Ground-state bootstrap of a Fermi–Pasta–Ulam–Tsingou chain with fixed ends

On the whole of ℝ², with ħ = 1, H = ½(p_x² + p_y²) + V and
  V = −0.5[x² + (y − x)² + y²] + 0.25[x³ + (y − x)³ − y³] + 0.25[x⁴ + (y − x)⁴ + y⁴].
Bound the ground energy E₀ on both sides.

Bounds, including derived ones, are rounded outwards (lower ones down, upper ones up). Widths, growth factors and percentages come from the printed numbers, and keep two significant digits.

Expanded, V = 0.5x⁴ − x³y + 1.5x²y² − xy³ + 0.5y⁴ + 0.75x²y − 0.75xy² − x² + xy − y². The ground state is invariant under (x, y) → (−y, −x). The partial derivatives of V are
  V_x = 2x³ − 3x²y + 3xy² − y³ + 1.5xy − 0.75y² − 2x + y
  V_y = −x³ + 3x²y − 3xy² + 2y³ + 0.75x² − 1.5xy + x − 2y
Stationarity, ⟨[H, O]⟩ = 0, gives
  O = xp_x: ⟨p_x²⟩ = 2⟨x⁴⟩ − 3⟨x³y⟩ + 3⟨x²y²⟩ − ⟨xy³⟩ + 1.5⟨x²y⟩ − 0.75⟨xy²⟩ − 2⟨x²⟩ + ⟨xy⟩
  O = p_x: 2⟨x³⟩ − 3⟨x²y⟩ + 3⟨xy²⟩ − ⟨y³⟩ + 1.5⟨xy⟩ − 0.75⟨y²⟩ − 2⟨x⟩ + ⟨y⟩ = 0
So E₀ = ⟨ε⟩, with ε = 1.5x⁴ − 3x³y + 4.5x²y² − 3xy³ + 1.5y⁴ + 1.875x²y − 1.875xy² − 2x² + 2xy − 2y².

Every state has ⟨O†O⟩ ≥ 0, and the ground state also has ⟨O†[H, O]⟩ ≥ 0, as O cannot lower its energy. For O = ∂_x + W, with a polynomial W, these are ⟨P⟩ ≥ 0 and ⟨N⟩ ≥ 0, where
  P = xV_x + W² − W_x, N = ½V_xx − 2WV_x + 0.5|∇W|², and likewise in the other variables.

From below:
  O = ∂_x − 0.1 + 0.8x − 0.2y + 0.2x² + 0.3xy − 0.2y²: P₁ = 2.04x⁴ − 2.88x³y + 3.01x²y² − 1.12xy³ + 0.04y⁴ + 0.32x³ + 1.9x²y − 1.19xy² + 0.08y³ − 1.4x² + 0.62xy + 0.08y² − 0.56x − 0.26y − 0.79
  O = ∂_y + 0.1 − 0.2x + 0.8y + 0.2x² − 0.3xy − 0.2y²: P₂ = 0.04x⁴ − 1.12x³y + 3.01x²y² − 2.88xy³ + 2.04y⁴ − 0.08x³ + 1.19x²y − 1.9xy² − 0.32y³ + 0.08x² + 0.62xy − 1.4y² + 0.26x + 0.56y − 0.79
  ε − 0.5P₁ − 0.5P₂ = 0.46x⁴ − x³y + 1.49x²y² − xy³ + 0.46y⁴ − 0.12x³ + 0.33x²y − 0.33xy² + 0.12y³ − 1.34x² + 1.38xy − 1.34y² + 0.15x − 0.15y + 0.79
This equals −0.3 + vᵀGv, where the positive pivots of G's Gaussian elimination show that it is a sum of squares:
  v = (y², xy, x², y, x, 1), G = [0.46, −0.5, 0.448, 0.06, −0.0663, −0.689; −0.5, 0.594, −0.5, −0.0987, 0.0987, 0.723; 0.448, −0.5, 0.46, 0.0663, −0.06, −0.689; 0.06, −0.0987, 0.0663, 0.038, −0.033, −0.075; −0.0663, 0.0987, −0.06, −0.033, 0.038, 0.075; −0.689, 0.723, −0.689, −0.075, 0.075, 1.09], pivots ≈ 0.46, 0.051, 0.020, 0.0080, 0.0030, 0.013
Hence E₀ ≥ −0.3.

From above:
  O = ∂_x + 2.2x − 0.1y: N₃ = −8.8x⁴ + 13.6x³y − 13.8x²y² + 5xy³ − 0.2y⁴ − 6.6x²y + 3.6xy² − 0.15y³ + 11.8x² − 7.8xy + 1.7y² + 0.75y + 1.425
  O = ∂_y − 0.1x + 2.2y: N₄ = −0.2x⁴ + 5x³y − 13.8x²y² + 13.6xy³ − 8.8y⁴ + 0.15x³ − 3.6x²y + 6.6xy² + 1.7x² − 7.8xy + 11.8y² − 0.75x + 1.425
  −ε − 0.2N₃ − 0.2N₄ − 0.1V_x + 0.1V_y = 0.3x⁴ − 0.72x³y + 1.02x²y² − 0.72xy³ + 0.3y⁴ − 0.33x³ + 0.765x²y − 0.765xy² + 0.33y³ − 0.625x² + 0.82xy − 0.625y² + 0.45x − 0.45y − 0.57
This equals −1.1 + vᵀGv:
  v = (y², xy, x², y, x, 1), G = [0.3, −0.36, 0.25, 0.165, −0.16, −0.37; −0.36, 0.52, −0.36, −0.2225, 0.22, 0.5; 0.25, −0.36, 0.3, 0.1625, −0.165, −0.37; 0.165, −0.2225, 0.1625, 0.115, −0.09, −0.225; −0.16, 0.22, −0.165, −0.09, 0.115, 0.225; −0.37, 0.5, −0.37, −0.225, 0.225, 0.53], pivots ≈ 0.30, 0.088, 0.051, 0.016, 0.014, 0.025
Hence E₀ ≤ 1.1.

Give weight 1 to x and y and weight 2 to each momentum. Both conditions, for all O up to a total weight, and stationarity, for products of two such O, form a semidefinite program in the moments. Its least and greatest ⟨H⟩ bound E₀, and its duals are checked exactly. The width between the bounds is relative to the zero-point energy, E₀ − min V ≈ 1.24.

constraints | free moments | lower | upper | width | seconds
⟨V⟩ with position moments only | 8 | −0.9059 | none | — | 0.02
weight 2, without ⟨O†[H, O]⟩ ≥ 0 | 7 | −0.23 | none | — | 0.03
weight 2 (8 operators) | 9 | −0.23 | 0.77 | 0.81 | 0.05
weight 3 (16 operators) | 19 | 0.305 | 0.55 | 0.20 | 0.07
weight 4 (30 operators) | 29 | 0.32961 | 0.348 | 0.015 | 0.2
weight 5 (50 operators) | 47 | 0.3298692 | 0.33001 | 1.1×10⁻⁴ | 0.8
weight 6 (80 operators) | 64 | 0.32987127 | 0.32987192 | 5.2×10⁻⁷ | 3
weight 7 (120 operators) | 92 | 0.32987130 | 0.32987131 | 8.1×10⁻⁹ | 10

Trial states give E₀ ≤ 0.47 (Hartree product) and E₀ ≤ 0.32987131 (44 oscillator states a variable). The bootstrap's upper bound passes the first at weight 4.

With constraints left out at weight 5, each bound's distance from the opposite end of the best interval, [0.32987130, 0.32987131], grows by the factor in brackets:

restriction | lower | upper
momenta appear in no product | 0.302 (×13000) | 0.65 (×2300)
no O above weight 2 mixes variables | 0.296 (×16000) | 0.48 (×1100)
⟨O†O⟩ only without momenta | 0.3284 (×700) | 0.343 (×95)
⟨O†[H, O]⟩ ≥ 0 only to weight 4, stationarity kept | 0.32961 (×120) | 0.348 (×130)
⟨O†O⟩ only to weight 4 | 0.329840 (×15) | 0.3346 (×34)

The same constraints bound other means. The further columns are uncertified.

mean of | certified at weight 5 | a loose optimum at weight 2, without ⟨O†[H, O]⟩ ≥ 0 | Hartree product state
x | [0.05569, 0.05581] | 0.043 | 0.14
x² | [0.59551, 0.59561] | 0.91 | 0.44
xy | [0.20700, 0.20713] | 0.28 | −0.020
x⁴ | [0.90015, 0.90032] | 1.31 | 0.50
p_x² | [0.56192, 0.56203] | 0.41 | 0.63

The covariance of x and y is in [0.21010, 0.21025], so they are correlated. The variance of x is at least 0.592, so the dipole sum rule makes its polarizability at least 4 × 0.592² ≥ 1.401. A Gaussian with variances 0.4 and 0.4, centred at (0.11, −0.11), gives E₀ ≤ 0.514, above the best upper bound by 15% of the zero-point energy.